An electron in an orthorhombic nanocrystal with 10 facets

In nm, the crystal is cut out by x ≤ 4, x + y ≤ 6 and x + z ≤ 7, with their images under all sign changes. Bound the lowest eigenvalue λ of the continuum −∇² with hard walls, and the confinement energy 38.1λ/m meV for an effective mass of m = 0.25 electron masses.

Bounds are rounded outwards (lower ones down, upper ones up). Gaps, percentages and energies in meV come from the printed bounds.

facet | copies | corners | area | distance from (0, 0, 0) | copies×area/distance
x = 4 | 2 | (4, −2, −3), (4, 2, −3), (4, 2, 3), (4, −2, 3) | 24 | 4 | 12
x + y = 6 | 4 | (4, 2, −3), (0, 6, −7), (0, 6, 7), (4, 2, 3) | 40√2 | 3√2 | 160/3
x + z = 7 | 4 | (4, −2, 3), (4, 2, 3), (0, 6, 7), (0, −6, 7) | 32√2 | 7√2/2 | 256/7

The volume is 64 + 320 + 896/3 = 2048/3, and a ball of that volume has a lower level (Faber–Krahn), so λ ≥ 0.3307. A trial state that is constant on scaled copies of the surface gives λ ≤ π²Σ(area/distance)/(3×volume) ≈ π²×101.90/(3×682.67), at most 0.4911.

The section at height z or −z has the area S = 64 for 0 ≤ z ≤ 3 and 70 + 4z − 2z² for 3 ≤ z ≤ 7. By Faber–Krahn in the plane it costs at least V = (2.4048255…)²π/S, so the lowest level of −f″ + Vf is a lower bound. With each slab's least V, integrate −f″ + Vf = 0.347f downwards from f(7) = 0:

down to z | largest S | V ≥ | −f′/f
6.8 | 4.720 | 3.84 | 5.23
6.4 | 13.68 | 1.32 | 1.87
6 | 22.00 | 0.825 | 1.19
5.6 | 29.68 | 0.612 | 0.881
5.2 | 36.72 | 0.494 | 0.696
4.8 | 43.12 | 0.421 | 0.568
4.4 | 48.88 | 0.371 | 0.471
4 | 54.00 | 0.336 | 0.392
3.6 | 58.48 | 0.310 | 0.326
3.2 | 62.32 | 0.291 | 0.269
2.8 | 64.00 | 0.283 | 0.219
2.4 | 64.00 | 0.283 | 0.178
2 | 64.00 | 0.283 | 0.142
1.6 | 64.00 | 0.283 | 0.110
1.2 | 64.00 | 0.283 | 0.081
0.8 | 64.00 | 0.283 | 0.053
0.4 | 64.00 | 0.283 | 0.027
0 | 64.00 | 0.283 | 0.0015

With no node and f still growing at the middle, λ ≥ 0.347. Among states even under x → −x, y → −y and z → −z, Liu's Crouzeix–Raviart bound (9309 faces) puts the first two levels above 0.370 and 0.905. Given the second, Lehmann–Goerisch turns each Ritz upper bound into a lower one, here with polynomials on 48 tetrahedra:

degree | functions | lower | upper | gap/upper | time
2 | 62 | 0.384 | 0.399 | 3.8% | 20 ms
3 | 210 | 0.39048 | 0.39088 | 0.10% | 40 ms
4 | 500 | 0.390638 | 0.390707 | 0.018% | 80 ms
6 | 1698 | 0.3906689 | 0.3906783 | 0.0024% | 0.5 s

With 0.3906689 ≤ λ ≤ 0.3906783, the energy is 59.5379 to 59.5394 meV, of which Faber–Krahn proves 85% and the slices 89%. The lowest level that is odd under x → −x lies in [0.95051, 0.95110], by the same method, so it is 85.318 to 85.410 meV higher. The lowest level that is odd under y → −y lies in [0.77157, 0.77173], by the same method, so it is 58.047 to 58.074 meV higher. The lowest level that is odd under z → −z lies in [0.64889, 0.64901], by the same method, so it is 39.351 to 39.372 meV higher.